Proving Temple's hypothesis for ¹Ag, ³B₃u and ¹B₃u in HeH₄⁴⁺ (flat bow tie, R = 2 bohr)

Two electrons move in the continuum around fixed nuclei: the equilateral triangles He–H(1)–H(2) and He–H(3)–H(4), of side R, point in opposite directions from He, in one plane, with H(1) on the same side as H(3), where R = 2. In atomic units Ĥ = h₁ + h₂ + 1/r₁₂, with h = −∇²/2 − 2/r_He − 1/r_H(1) − 1/r_H(2) − 1/r_H(3) − 1/r_H(4). Energies omit the nuclear repulsion, 2·1/2 + 4·2/2 + 2·1/3.464 + 2·1/4 ≈ 6.077. The point group is D2h, with He at (0, 0, 0) and H(1) at (−1.73, 1.00, 0) and the others placed by symmetry. In each of the sectors ¹Ag (totally symmetric), ³B₃u (transforming like x) and ¹B₃u, the levels are E₀ ≤ E₁ ≤ …, with each multiplet counted once. How much repulsion must a bound on E₁ keep for Temple's inequality to bound E₀?

Bounds are rounded outwards (lower ones and ρ down, upper ones up). Gaps and widths come from the printed numbers, and the gaps are rounded up.

For a normalized ψ of K symmetrized correlated Gaussians, λ = ⟨Ĥ⟩ is an upper bound and r = (Ĥ − λ)ψ is the residual. If λ < ρ ≤ E₁, then (Ĥ − E₀)(Ĥ − ρ) ≥ 0, which gives Temple's E₀ ≥ λ − ‖r‖²/(ρ − λ). Even with half its kinetic energy, h is certified to stay above −6.8. So with T the electrons' kinetic energy and any s > 0, Ĥ + c ≥ (T + s)/2 for c = 13.6 + s/2. Dividing the product by Ĥ + c discounts the residual's short wavelengths, and gives the weighted bound E₀ ≥ λ − μ(ρ + c)/(ρ − λ) for a certified μ ≥ 2⟨r|(T + s)⁻¹|r⟩. Both norms are rounded up far enough to cover the rounding of λ.

The states of h below −0.76 are counted by the eigenvalues above 1 of its Birman–Schwinger kernel. Expanding that in 1925 Sturmians, with a bound on the rest, shows that eigenvalue number 34 is at most 0.985, so there are only 33: 9×ag + 5×b₃u + 6×b₂u + 5×b₁u + 3×b₁g + 2×b₂g + 2×b₃g + au. Gaussian orbitals |i⟩ approximate those, and b₃u + b₁g + ag + b₂u more, marked °, allow for correlation. Bounds on their residuals prove h ≥ Σ eᵢ|i⟩⟨i| − 0.76(1 − P), where P projects on all 37. These are the main ones used below, with their radius about the centre of charge, their mean inverse distance from each kind of centre (which shows where they sit) and their e:

orbital | √⟨r²⟩ | ⟨1/r_He⟩ | ⟨1/r_H(1)⟩ | e
1ag | 0.875 | 1.99 | 0.51 | −4.012
1b₃u | 1.92 | 0.63 | 0.61 | −2.698
2ag | 2.15 | 0.76 | 0.59 | −2.425
3ag | 2.5 | 0.53 | 0.41 | −1.666
2b₃u | 3.0 | 0.52 | 0.42 | −1.483
5ag | 3.8 | 0.44 | 0.33 | −1.270
3b₃u | 3.2 | 0.35 | 0.37 | −1.175
4b₃u | 3.5 | 0.35 | 0.35 | −1.102
5b₃u | 5.0 | 0.31 | 0.27 | −0.904
8ag | 5.6 | 0.29 | 0.24 | −0.796
6b₃u° | 3.4 | 0.74 | 0.53 | −0.544
10ag° | 2.9 | 1.71 | 0.47 | −0.325

Without repulsion a configuration has its bare energy, the sum of its e. A state with an electron outside P is only known to lie above −4.012 − 0.76 = −4.772, a ceiling on every bound from these orbitals. Bazley's projection restores part of the repulsion: by Cauchy–Schwarz, 1/r₁₂ is at least the operator that is (Q r₁₂ Q)⁻¹ on a set Q of configurations and 0 elsewhere, so that replacement lowers every level. A bound is set either by an eigenvalue of the matrix inside Q or by something left outside. Q starts from the lowest two configurations. Each later step adds the lowest one outside if that holds the bound down, and otherwise the one that gains most at that step. The first few give a certificate: with their bare energies D on a diagonal and a rounded matrix M ≥ Q r₁₂ Q, completing squares in D + M⁻¹ − x leaves as many negative ones as there are eigenvalues below x. That is done with the exact M⁻¹ and shown rounded, without terms under 0.0005, and rounding M and x can leave it a little below the table's row for the same configurations. The conclusions use each table's last row, and not these short certificates. Each table also shows how far below λ the two bounds on E₀ fall with that ρ, rounded up.

¹Ag has 10·11/2 (ag⊗ag) + 6·7/2 (b₃u⊗b₃u) + 7·8/2 (b₂u⊗b₂u) + 5·6/2 (b₁u⊗b₁u) + 4·5/2 (b₁g⊗b₁g) + 2·3/2 (b₂g⊗b₂g) + 2·3/2 (b₃g⊗b₃g) + 1·2/2 (au⊗au) = 136 configurations. With K = 128 (63 s), λ = −6.9333855, ‖r‖² = 0.0837, s = 2, c = 14.6 and μ = 5.25×10⁻⁶.

added to Q | its bare energy | ρ set by | ρ | ρ − λ | Temple gap | weighted gap
nothing |  | 1ag 2ag | −6.437 | 0.4963855 | 0.169 | 0.0000864
(1ag)² | −4.012 − 4.012 = −8.024 | 1ag 2ag | −6.437 | 0.4963855 | 0.169 | 0.0000864
1ag 2ag | −4.012 − 2.425 = −6.437 | Q's matrix | −5.908 | 1.0253855 | 0.0817 | 0.0000446
1ag 5ag | −4.012 − 1.270 = −5.282 | Q's matrix | −5.890 | 1.0433855 | 0.0803 | 0.0000439
1ag 10ag° | −4.012 − 0.325 = −4.337 | Q's matrix | −5.881 | 1.0523855 | 0.0796 | 0.0000435
1ag 8ag | −4.012 − 0.796 = −4.808 | Q's matrix | −5.872 | 1.0613855 | 0.0789 | 0.0000432
(1b₃u)² | −2.698 − 2.698 = −5.396 | Q's matrix | −5.864 | 1.0693855 | 0.0783 | 0.0000429
all 136 |  | Q's matrix | −5.840 | 1.0933855 | 0.0766 | 0.0000421

Dropping the repulsion already gives ρ > λ. For the first three, with x = −5.89:

rows of M | rows of M⁻¹, to four decimals | diagonal of D + M⁻¹ − x
1.106  −0.383  −0.105 | 0.9751  0.1898  0.0555 | −1.1589
−0.383  2.122  −0.526 | 0.1898  0.5257  0.0814 | −0.0213
−0.105  −0.526  3.641 | 0.0555  0.0814  0.2880 | 0.8960

The quadratic form is about −1.159(v₁ − 0.164v₂ − 0.048v₃)² + 0.899(v₃ + 0.101v₂)² + 0.0006v₂². Outside Q nothing is below 1ag 3ag at −5.678, so E₁ ≥ −5.89.

³B₃u has 10·6 (ag⊗b₃u) + 7·4 (b₂u⊗b₁g) + 5·2 (b₁u⊗b₂g) + 2·1 (b₃g⊗au) = 100 configurations. With K = 128 (62 s), λ = −6.1811918, ‖r‖² = 0.0837, s = 5, c = 16.1 and μ = 8.39×10⁻⁶.

added to Q | its bare energy | ρ set by | ρ | ρ − λ | Temple gap | weighted gap
nothing |  | 1ag 2b₃u | −5.495 | 0.6861918 | 0.122 | 0.0001297
1ag 1b₃u | −4.012 − 2.698 = −6.710 | 1ag 2b₃u | −5.495 | 0.6861918 | 0.122 | 0.0001297
1ag 2b₃u | −4.012 − 1.483 = −5.495 | 1ag 3b₃u | −5.187 | 0.9941918 | 0.0842 | 0.0000921
1ag 3b₃u | −4.012 − 1.175 = −5.187 | Q's matrix | −5.132 | 1.0491918 | 0.0798 | 0.0000878
1ag 5b₃u | −4.012 − 0.904 = −4.916 | 1b₃u 2ag | −5.123 | 1.0581918 | 0.0791 | 0.0000871
1b₃u 2ag | −2.698 − 2.425 = −5.123 | Q's matrix | −5.121 | 1.0601918 | 0.0790 | 0.0000869
1ag 6b₃u° | −4.012 − 0.544 = −4.556 | 1ag 4b₃u | −5.114 | 1.0671918 | 0.0785 | 0.0000864
all 100 |  | Q's matrix | −5.106 | 1.0751918 | 0.0779 | 0.0000858

Dropping the repulsion already gives ρ > λ. For the first three, with x = −5.133:

rows of M | rows of M⁻¹, to four decimals | diagonal of D + M⁻¹ − x
2.11  −0.46  0.03 | 0.4909  0.0778  −0.0031 | −1.0861
−0.46  2.90  −0.06 | 0.0778  0.3573  0.0060 | −0.0047
0.03  −0.06  3.20 | −0.0031  0.0060  0.3126 | 0.2586

The quadratic form is about −1.086(v₁ − 0.072v₂ + 0.003v₃)² + 0.259(v₃ + 0.022v₂)² + 0.0007v₂². Outside Q nothing is below 1b₃u 2ag at −5.123, so E₁ ≥ −5.133, against the table's −5.132.

¹B₃u has 10·6 (ag⊗b₃u) + 7·4 (b₂u⊗b₁g) + 5·2 (b₁u⊗b₂g) + 2·1 (b₃g⊗au) = 100 configurations. With K = 128 (60 s), λ = −6.090668, ‖r‖² = 0.0930, s = 5, c = 16.1 and μ = 1.28×10⁻⁵.

added to Q | its bare energy | ρ set by | ρ | ρ − λ | Temple gap | weighted gap
nothing |  | 1ag 2b₃u | −5.495 | 0.595668 | 0.157 | 0.000228
1ag 1b₃u | −4.012 − 2.698 = −6.710 | 1ag 2b₃u | −5.495 | 0.595668 | 0.157 | 0.000228
1ag 2b₃u | −4.012 − 1.483 = −5.495 | 1ag 3b₃u | −5.187 | 0.903668 | 0.103 | 0.000155
1ag 3b₃u | −4.012 − 1.175 = −5.187 | 1b₃u 2ag | −5.123 | 0.967668 | 0.0962 | 0.000146
1b₃u 2ag | −2.698 − 2.425 = −5.123 | 1ag 4b₃u | −5.114 | 0.976668 | 0.0953 | 0.000144
1ag 4b₃u | −4.012 − 1.102 = −5.114 | Q's matrix | −5.104 | 0.986668 | 0.0943 | 0.000143
1ag 5b₃u | −4.012 − 0.904 = −4.916 | Q's matrix | −5.091 | 0.999668 | 0.0931 | 0.000141
all 100 |  | Q's matrix | −5.072 | 1.018668 | 0.0913 | 0.000139

Dropping the repulsion already gives ρ > λ. For the first three, with x = −5.104:

rows of M | rows of M⁻¹, to four decimals | diagonal of D + M⁻¹ − x
1.845  −0.577  0.043 | 0.5791  0.1182  −0.0057 | −1.0269
−0.577  2.824  −0.057 | 0.1182  0.3784  0.0052 | −0.0126
0.043  −0.057  3.191 | −0.0057  0.0052  0.3136 | 0.2306

The quadratic form is about −1.027(v₁ − 0.115v₂ + 0.006v₃)² + 0.231(v₃ + 0.020v₂)² + 0.0009v₂². Outside Q nothing is below 1b₃u 2ag at −5.123, so E₁ ≥ −5.123.

Below, E₀ is enclosed by λ and the smallest gap. Separate Ritz calculations bound E₁ from above. The width of E₀'s enclosure is given relative to the ionization energy (the ion's ground energy, from a separate trial function, less this level's upper bound: −4.008 + 6.933 = 2.925 for ¹Ag, −4.008 + 6.181 = 2.173 for ³B₃u, −4.008 + 6.090 = 2.082 for ¹B₃u).

sector | leading configurations of E₀ → E₁ (uncertified) | E₀ | width | E₁ | E₁ − E₀
¹Ag | (1ag)² (92%) → 1ag 2ag (87%) | [−6.9334276, −6.9333855] | 0.0014% | [−5.84, −5.765] | [1.093, 1.169]
³B₃u | 1ag 1b₃u (98%) → 1ag 2b₃u (90%) | [−6.1812776, −6.1811918] | 0.0039% | [−5.106, −5.086] | [1.075, 1.096]
¹B₃u | 1ag 1b₃u (96%) → 1ag 2b₃u (80%) | [−6.090807, −6.090668] | 0.0067% | [−5.072, −5.034] | [1.018, 1.057]

The second Ritz value of ψ's Gaussians, −5.061 in ³B₃u and −5.017 in ¹B₃u, is above E₁ and would be a false ρ. The lowest triplet is ³B₃u, as the same methods give ³Ag ≥ −5.958, ³B₂u ≥ −5.859, ³B₁g ≥ −5.591 and at least −5.590 in every other sector.